Two charged anyons with statistics parameter 1/5 in a trap, between two solvable couplings

Two anyons in a plane gain the phase exp(iπα), α = 1/5, on exchange, and their wavefunction vanishes at contact. They have H = ½(p₁² + p₂² + r₁² + r₂²) + V in oscillator units, with V = 8/r at distance r. E is the lowest level with relative angular momentum α and an unexcited centre of mass.

Bounds are rounded outwards (lower ones down, upper ones up), and λ's fraction of the way between the solvable couplings is rounded down. Relative errors come from the printed numbers.

Write the state as f(r) times the free r^(1/5) exp(−r²/4). On f, H = 11/5 + K + V, and means ⟨…⟩ have the weight r^(7/5) exp(−r²/2). Here Krᵏ = k rᵏ − k(k + 2/5) rᵏ⁻². With V = λ/r and ε = E − 11/5, f = Σcₖrᵏ needs k(k + 2/5)cₖ = λcₖ₋₁ + (k − 2 − ε)cₖ₋₂, with c₀ = 1.

To end at degree 4 the series needs ε = 4, and then c₁ = (5/7)λ, c₂ = −5/6 + (25/168)λ², c₃ = −(625/2142)λ + (125/8568)λ³, c₄ = 25/264 − (12625/376992)λ² + (625/753984)λ⁴ and c₅ = (36425/2544696)λ − (18125/10178784)λ³ + (625/20357568)λ⁵. The largest zero of c₅, λ² = 29 + √(9369/25), λ ≈ 6.95404, gives the nodeless ground state f ≈ 1 + 4.967r + 6.363r² + 2.877r³ + 0.4137r⁴.

To end at degree 5 the series needs ε = 5, and then c₁ = (5/7)λ, c₂ = −25/24 + (25/168)λ², c₃ = −(3275/8568)λ + (125/8568)λ³, c₄ = 125/704 − (8875/188496)λ² + (625/753984)λ⁴, c₅ = (710275/20357568)λ − (14375/5089392)λ³ + (625/20357568)λ⁵ and c₆ = −625/135168 + (8343875/3908653056)λ² − (3125/32845824)λ⁴ + (3125/3908653056)λ⁶. The largest zero of c₆, λ ≈ 9.49043, gives likewise f ≈ 1 + 6.779r + 12.36r² + 8.843r³ + 2.661r⁴ + 0.2804r⁵.

ε(λ) is concave, being a minimum of linear functions, and λ = 8 lies at least 0.41238 of the way from 6.95404 to 9.49043, so ε ≥ 4 + 0.41238 ≥ 4.412. The two exact states, used as trial states, give the tangents 4 + 1.04596 × 0.41626 ≤ 4.436 and 5 − 1.49043 × 0.37512 ≤ 4.441, whose slopes are their means of 1/r. The chord can be rescaled. Give the first problem 0.6 of the relative kinetic energy and 0.513 of the trap, and the second the rest. They use 6.95404(0.6³ × 0.513)^¼ + 9.49043(0.4³ × 0.487)^¼ ≈ 7.9998 of λ, so ε ≥ (26/5)√(0.6 × 0.513) + (31/5)√(0.4 × 0.487) − 6/5 ≥ 4.4213.

At λ = 8 itself, take ε = 4.404, the best from a scan, and stop at degree 5, working with exact coefficients and rounding only for display:
f ≈ 1 + (40/7)r + 8.6063r² + 4.8430r³ + 1.0258r⁴ + 0.052114r⁵
(K + V − 4.404)f ≈ 0.002475r⁴ + 0.03106r⁵.
Both are positive, so Barta gives ε ≥ 4.404.
With 4.545 and degree 4:
f ≈ 1 + (40/7)r + 8.5769r² + 4.7410r³ + 0.91476r⁴
(K + V − 4.545)f ≈ −0.006771r³ − 0.4985r⁴.
Their signs differ everywhere, so the mean energy is lower and ε ≤ 4.545.

⟨Krᵏ⟩ = 0 and ⟨r⟩ = μ = √2 Γ(17/10)/Γ(6/5) ≈ 1.399535 give ⟨r²⟩ = 12/5, ⟨r³⟩ = (17/5)μ, ⟨r⁴⟩ = 264/25, ⟨r⁵⟩ = (459/25)μ, ⟨r⁶⟩ = 8448/125, ⟨r⁷⟩ = (16983/125)μ and ⟨r⁸⟩ = 354816/625, and so on. So Barta's unrounded f has ⟨f²⟩ ≈ 10455, mean 4.404 + 0.02116777 and variance 0.0001233. The series ends at degree 6 with one change of sign at λ ≈ 7.494, where the second level is therefore at least 6, and it rises with λ, so Temple subtracts 0.0001233/(6 − 4.42516777).

Against the estimate ε ≈ 4.42509836 from 14 powers:
method | ε | relative error
chord | ≥ 4.412 | 0.30%
rescaled chord | ≥ 4.4213 | 0.086%
series of degree 5 | ≥ 4.404 | 0.48%
Temple | ≥ 4.4250894 | 0.00020%
better tangent | ≤ 4.436 | 0.25%
series of degree 4 | ≤ 4.545 | 2.7%
mean of Barta's f | ≤ 4.425168 | 0.0016%
Hence 6.6250894 ≤ E ≤ 6.625168.